Bose–Hubbard model on the cross-linked ladder at fixed chemical potential: moment bootstrap

Each site of the infinite cross-linked ladder (two legs, with both diagonals in every square) holds any number of bosons, n = b†b. A site has 2 leg bonds, 1 rung bond and 2 diagonal bonds.
H = −Σ_leg (b_i†b_j + h.c.) − Σ_rung (b_i†b_j + h.c.) − Σ_diagonal (b_i†b_j + h.c.) + 5 Σ n_i(n_i − 1) − 6 Σ n_i.
Bound e, the lowest energy per site over all particle numbers.

Bounds and proved ranges are rounded outwards (lower ends down, upper ends up). Gaps come from the rounded bounds.

For a first lower bound, dropping (b_i − b_j)†(b_i − b_j) ≥ 0 from every bond leaves 5n(n − 1) − 11n on each site. For n = 0, 1, 2, … this convex function starts 0, −11, −12, −3, 16, so e ≥ −12.

Trial states give the upper bounds −8.711 from a mean-field product with ⟨n⟩ = 1.41 and |⟨b⟩| = 1.07; −8.805 from a product of clusters of 4 sites; −8.879, −8.929, −8.940 and −8.942 from matrix-product states of bond dimension 2, 4, 8 and 12.

The bootstrap works with the moments of a large periodic lattice's ground state, which stays a ground state when averaged over the space group, complex conjugation and the global phase. Let 1 be a neighbour of site 0 across a leg bond, 2 be a neighbour across a rung bond and 3 be a neighbour across a diagonal bond, and average over the choices. Then
e = −6⟨n⟩ + 5⟨b†²b²⟩ − 2⟨b₀†b₁⟩ − ⟨b₀†b₂⟩ − 2⟨b₀†b₃⟩.
Minimizing this under constraints that the ground state obeys gives a lower bound. For any operators O, the matrix ⟨O†O′⟩ is positive (positivity), and ⟨[H, O]⟩ = 0 (stationarity). As no O can lower the energy, the matrix G(O, O′) = ½⟨O†[H, O′] + O′†[H, O]⟩ is positive too (stability). For example,
G(b, b) = 6⟨n⟩ − 10⟨b†²b²⟩ + 2⟨b₀†b₁⟩ + ⟨b₀†b₂⟩ + 2⟨b₀†b₃⟩
G(b†, b†) = −6 + 14⟨n⟩ + 10⟨b†²b²⟩ − 2⟨b₀†b₁⟩ − ⟨b₀†b₂⟩ − 2⟨b₀†b₃⟩
G(n, n) = 2⟨b₀†b₁⟩ + ⟨b₀†b₂⟩ + 2⟨b₀†b₃⟩
G(b², b²) = 2⟨b†²b²⟩ − 20⟨b†³b³⟩ + 4⟨b₀†²b₀b₁⟩ + 2⟨b₀†²b₀b₂⟩ + 4⟨b₀†²b₀b₃⟩
G(b†b², b†b²) = −4⟨b†²b²⟩ − 24⟨b†³b³⟩ − 10⟨b†⁴b⁴⟩ + 4⟨b₀†²b₀b₁⟩ + 2⟨b₀†²b₀b₂⟩ + 4⟨b₀†²b₀b₃⟩ + 2⟨b₀†³b₀²b₁⟩ + ⟨b₀†³b₀²b₂⟩ + 2⟨b₀†³b₀²b₃⟩
G(b†², b†²) = −4 + 112⟨n⟩ + 118⟨b†²b²⟩ + 20⟨b†³b³⟩ − 8⟨b₀†b₁⟩ − 4⟨b₀†b₂⟩ − 8⟨b₀†b₃⟩ − 4⟨b₀†²b₀b₁⟩ − 2⟨b₀†²b₀b₂⟩ − 4⟨b₀†²b₀b₃⟩
G(b, b†b²) = −4⟨b†²b²⟩ − 10⟨b†³b³⟩ + 2⟨b₀†²b₀b₁⟩ + ⟨b₀†²b₀b₂⟩ + 2⟨b₀†²b₀b₃⟩

The first rung is positivity for the operators 1, b₀², b₀³, and b, b† and n on site 0 and its 5 neighbours. Later rungs add stationarity and stability, which grow with the moments in use, and these groups of operators with their adjoints (not counting any that the first rung has):
hops (10 operators): b_i†b_j, n_j on bonds at site 0
far (48 operators): b within seven steps
cubics (52 operators): b_i, n_i b_i, n_i b_j, b_i†b_j² on the hops' bonds
pairs (21 operators): b_i², b_i b_j there
quartics (31 operators): b_i†²b_i², b_i†²b_i b_j, n_i n_j there
integers: ⟨O†(n₀ − m)(n₀ − m − 1)O′⟩ is positive, for m = 0…3 and O of degree 2 or less
Each dual certificate is checked in interval arithmetic. Its residual is controlled by a priori bounds ⟨b†ᵏbᵏ⟩ ≤ 2.1, 2.4, 1.9, 1.8, … for k = 1, 2, …, which follow from G(bᵏ, bᵏ) ≥ 0.

Each row keeps the earlier constraints. Where there was a choice, the first column shows the gap that each candidate would leave, and the best was taken. Gaps to −8.942 are relative to the size of the best trial state's hopping energy, which is 5.84.
gap if added | added | moments | largest matrix | e ≥ | gap | seconds (other candidates excluded)
– | first rung | 13 | 7 | −12.801 | 66% | 0.02
– | stationarity and stability | 20 | 7 | −12.801 | 66% | 0.02
hops 11%, far 66%, cubics 12%, pairs 66%, quartics 43%, integers 52%* | hops | 124 | 17 | −9.582 | 11% | 0.05
far 11%, cubics 6.5%, pairs 7.1%, quartics 4.8%, integers 11% | quartics | 344 | 48 | −9.221 | 4.8% | 0.2
far 4.8%, cubics 4.2%, pairs 4.8%, integers 4.5% | cubics | 764 | 48 | −9.190 | 4.2% | 1
far 2.7%, pairs 4.2%, integers 4.0% | far | 1522 | 56 | −9.099 | 2.7% | 6
pairs 2.7%, integers 2.6% | integers | 1522 | 56 | −9.092 | 2.6% | 10
– | pairs | 1522 | 56 | −9.090 | 2.5% | 6
The last rung has 225 stationarity equations. Its gap is 7.5% without stability, 4.8% without quartics, 4.5% without cubics, 4.4% without hops, 4.0% without far, 2.7% without integers, 2.6% without stationarity and 2.6% without pairs. An asterisk means that the solver stalled short of the optimum, and the entry is the best that was certified with those constraints or some of them.

Some optimal moments of the first and last rungs follow. They are uncertified, and quantities at an optimum use their unrounded values. Extremizing a moment on the last rung, with the energy held below the best trial state's, proves a range for it. A dash marks a first-rung moment that isn't in e, or a range that wasn't calculated.
moment | first rung | last rung | proved range
⟨n⟩ | 1.60 | 1.43 | 1.33 to 1.53
⟨b†²b²⟩ | 0.96 | 1.06 | 0.86 to 1.28
⟨b₀†b₁⟩ | 1.60 | 1.17 | 1.02 to 1.26
⟨b₀†b₂⟩ | 1.600 | 1.181 | –
⟨b₀†b₃⟩ | 1.600 | 1.166 | –
⟨n₀n₁⟩ | – | 1.960 | –
⟨b†³b³⟩ | – | 0.324 | –
At the last optimum, G(b, b†b²)² ≤ G(b, b) G(b†b², b†b²) reads 1.27² ≤ 3.77 × 2.61. The density is strictly between 1 and 2, which excludes a Mott insulator of integer filling. In all, −9.090 ≤ e ≤ −8.942. Fitted to the last rung's moments, the operator A ≈ b₀ + 0.94n₀b₀ − 0.35 Σ_leg b_j − 0.25 Σ_rung b_j − 0.35 Σ_diagonal b_j + 0.062n₀ Σ_leg b_j + 0.028n₀ Σ_rung b_j + 0.062n₀ Σ_diagonal b_j − 0.14 Σ_leg n_j b_j − 0.11 Σ_rung n_j b_j − 0.14 Σ_diagonal n_j b_j has ⟨A†A⟩ = 0.0019 before rounding, against 1.4 for its first term alone, so its square is a nearly tight constraint.

With stationarity, stability, hops, quartics and cubics added, at other chemical potentials:
coefficient of Σ n | e ≥ | trial state's e | ⟨n⟩
−1 | −3.32 | −3.12 | 0.76 to 1.05
−7/2 | −5.93 | −5.71 | 1.02 to 1.31
−17/2 | −13.11 | −12.83 | 1.55 to 1.83
−11 | −17.67 | −17.38 | 1.81 to 2.08